Concavity in a coupling for the quantum Blume–Capel model on a tetrahedron

The bonds ⟨ij⟩ are 1–2, 1–3, 1–4, 2–3, 2–4, 3–4. For spins 1, H = Σ J SᵢᶻSⱼᶻ + Σ D (Sᵢᶻ)² − Σ h Sᵢˣ. Bound the lowest eigenvalue E(D) over the whole range given, and at its midpoint the ground-state mean O of dH/dD, which is Σ (Sᵢᶻ)².
  (a) J = −1; h = 2; 2 ≤ D ≤ 4
  (b) J = 1; h = 4; 1 ≤ D ≤ 5
  (c) J = −1; h = 2; 1 ≤ D ≤ 3

Bounds are rounded outwards (lower ones down, upper ones up). Percentages come from the rounded numbers as printed.

(a) To avoid roots, write each coefficient as ψ times √2 for every site with Sᶻ = 0. No off-diagonal element is positive, so by Perron–Frobenius some ground state is nonnegative and has every symmetry. Up to the site permutations (1 2 3 4) and (1 2), and flipping all spins, the amplitudes (with their weights) are ψ₁ on ↑↑↑↑ (2), ψ₂ on ↑↑↑0 (16), ψ₃ on ↑↑↑↓ (8), ψ₄ on ↑↑00 (48), ψ₅ on ↑↑0↓ (48), ψ₆ on ↑↑↓↓ (6), ψ₇ on ↑000 (64), ψ₈ on ↑00↓ (48), ψ₉ on 0000 (16). The weight w counts the configurations that share an amplitude, times 2 for each site with Sᶻ = 0. H is symmetric for the squared norm Σ wψ², and ⟨H⟩ = Σ wψ(Hψ)/Σ wψ². On the amplitudes, H acts as
  (Hψ)₁ = (−6 + 4D)ψ₁ − 8ψ₂
  (Hψ)₂ = −ψ₁ + (−3 + 3D)ψ₂ − ψ₃ − 6ψ₄
  (Hψ)₃ = −2ψ₂ + 4Dψ₃ − 6ψ₅
  (Hψ)₄ = −2ψ₂ + (−1 + 2D)ψ₄ − 2ψ₅ − 4ψ₇
  (Hψ)₅ = −ψ₃ − 2ψ₄ + (1 + 3D)ψ₅ − ψ₆ − 4ψ₈
  (Hψ)₆ = −8ψ₅ + (2 + 4D)ψ₆
  (Hψ)₇ = −3ψ₄ + Dψ₇ − 3ψ₈ − 2ψ₉
  (Hψ)₈ = −4ψ₅ − 4ψ₇ + (1 + 2D)ψ₈
  (Hψ)₉ = −8ψ₇

For any positive ψ, the lowest level is a weighted average of the entry-by-entry ratios Hψ/ψ, as the overlap of ψ with that nonnegative ground state shows. So the least ratio is a lower bound (Barta). Barta's bound at the two ends:
  at D = 2, ψ = (30, 26, 10, 28, 13, 7, 37, 20, 59) gives Hψ = (−148, −130, −50, −142, −62, −34, −188, −100, −296) and E ≥ −188/37 ≥ −5.09
  at D = 4, ψ = (5, 7, 3, 12, 5, 2, 25, 10, 59) gives Hψ = (−6, −17, 4, −40, −4, −4, −84, −30, −200) and E ≥ −200/59 ≥ −3.39
A minimum of linear functions is concave, so in between E lies above the chord through these bounds: E ≥ −6.79 + 0.85D.

The trial state (1, 2, 1, 3, 1, 0, 5, 2, 10) gives
  E ≤ [−44 − 832 − 80 − 4176 − 672 − 11200 − 2112 − 6400 + (8 + 192 + 32 + 864 + 144 + 1600 + 384)D]/(2 + 64 + 8 + 432 + 48 + 1600 + 192 + 1600) = (−25516 + 3224D)/3946,
so −4.240 ≤ E(3) ≤ −4.01. The midpoint's ground state is a trial state at both ends, so E(midpoint ± s) ≤ E(midpoint) ± sO. Thus (−3.39 + 4.01) ≤ O ≤ (−4.01 + 5.09), or 0.620 ≤ O ≤ 1.080. Numerically (uncertified) E(3) ≈ −4.035 and O ≈ 0.833, so the range is 55% of |O|.

(b) Now
  (Hψ)₁ = (6 + 4D)ψ₁ − 16ψ₂
  (Hψ)₂ = −2ψ₁ + (3 + 3D)ψ₂ − 2ψ₃ − 12ψ₄
  (Hψ)₃ = −4ψ₂ + 4Dψ₃ − 12ψ₅
  (Hψ)₄ = −4ψ₂ + (1 + 2D)ψ₄ − 4ψ₅ − 8ψ₇
  (Hψ)₅ = −2ψ₃ − 4ψ₄ + (−1 + 3D)ψ₅ − 2ψ₆ − 8ψ₈
  (Hψ)₆ = −16ψ₅ + (−2 + 4D)ψ₆
  (Hψ)₇ = −6ψ₄ + Dψ₇ − 6ψ₈ − 4ψ₉
  (Hψ)₈ = −8ψ₅ − 8ψ₇ + (−1 + 2D)ψ₈
  (Hψ)₉ = −16ψ₇

Barta's bound at the two ends:
  at D = 1, ψ = (19, 28, 33, 38, 41, 41, 47, 46, 53) gives Hψ = (−258, −392, −472, −538, −586, −574, −669, −658, −752) and E ≥ −329/23 ≥ −14.31
  at D = 5, ψ = (3, 6, 5, 12, 8, 5, 23, 14, 41) gives Hψ = (−18, −52, −20, −108, −68, −38, −205, −122, −368) and E ≥ −9
The chord gives E ≥ −15.6375 + 1.3275D.

The trial state (2, 3, 3, 5, 4, 3, 8, 6, 12) gives
  E ≤ [−144 − 2928 − 1440 − 20880 − 16128 − 1260 − 58368 − 29376 − 24576 + (32 + 432 + 288 + 2400 + 2304 + 216 + 4096 + 3456)D]/(8 + 144 + 72 + 1200 + 768 + 54 + 4096 + 1728 + 2304) = (−155100 + 13224D)/10374,
so −11.655 ≤ E(3) ≤ −11.12. The ends then give (−9 + 11.12)/2 ≤ O ≤ (−11.12 + 14.31)/2, or 1.060 ≤ O ≤ 1.595. Numerically E(3) ≈ −11.138 and O ≈ 1.318, so the range is 41% of |O|.

(c) Now
  (Hψ)₁ = (−6 + 4D)ψ₁ − 8ψ₂
  (Hψ)₂ = −ψ₁ + (−3 + 3D)ψ₂ − ψ₃ − 6ψ₄
  (Hψ)₃ = −2ψ₂ + 4Dψ₃ − 6ψ₅
  (Hψ)₄ = −2ψ₂ + (−1 + 2D)ψ₄ − 2ψ₅ − 4ψ₇
  (Hψ)₅ = −ψ₃ − 2ψ₄ + (1 + 3D)ψ₅ − ψ₆ − 4ψ₈
  (Hψ)₆ = −8ψ₅ + (2 + 4D)ψ₆
  (Hψ)₇ = −3ψ₄ + Dψ₇ − 3ψ₈ − 2ψ₉
  (Hψ)₈ = −4ψ₅ − 4ψ₇ + (1 + 2D)ψ₈
  (Hψ)₉ = −8ψ₇

Barta's bound at the two ends:
  at D = 1, ψ = (46, 26, 11, 19, 10, 7, 18, 12, 22) gives Hψ = (−300, −171, −68, −125, −64, −38, −119, −76, −144) and E ≥ −119/18 ≥ −6.62
  at D = 3, ψ = (10, 12, 5, 17, 7, 4, 29, 13, 57) gives Hψ = (−36, −45, −6, −69, −25, 0, −117, −53, −232) and E ≥ −53/13 ≥ −4.08
The chord gives E ≥ −7.89 + 1.27D.

The trial state (7, 6, 2, 7, 3, 2, 9, 5, 14) gives
  E ≤ [−1260 − 6624 − 480 − 20496 − 5040 − 240 − 36864 − 10320 − 16128 + (392 + 1728 + 128 + 4704 + 1296 + 96 + 5184 + 2400)D]/(98 + 576 + 32 + 2352 + 432 + 24 + 5184 + 1200 + 3136) = (−97452 + 15928D)/13034,
so −5.350 ≤ E(2) ≤ −5.03. The ends then give (−4.08 + 5.03) ≤ O ≤ (−5.03 + 6.62), or 0.950 ≤ O ≤ 1.590. Numerically E(2) ≈ −5.040 and O ≈ 1.206, so the range is 53% of |O|.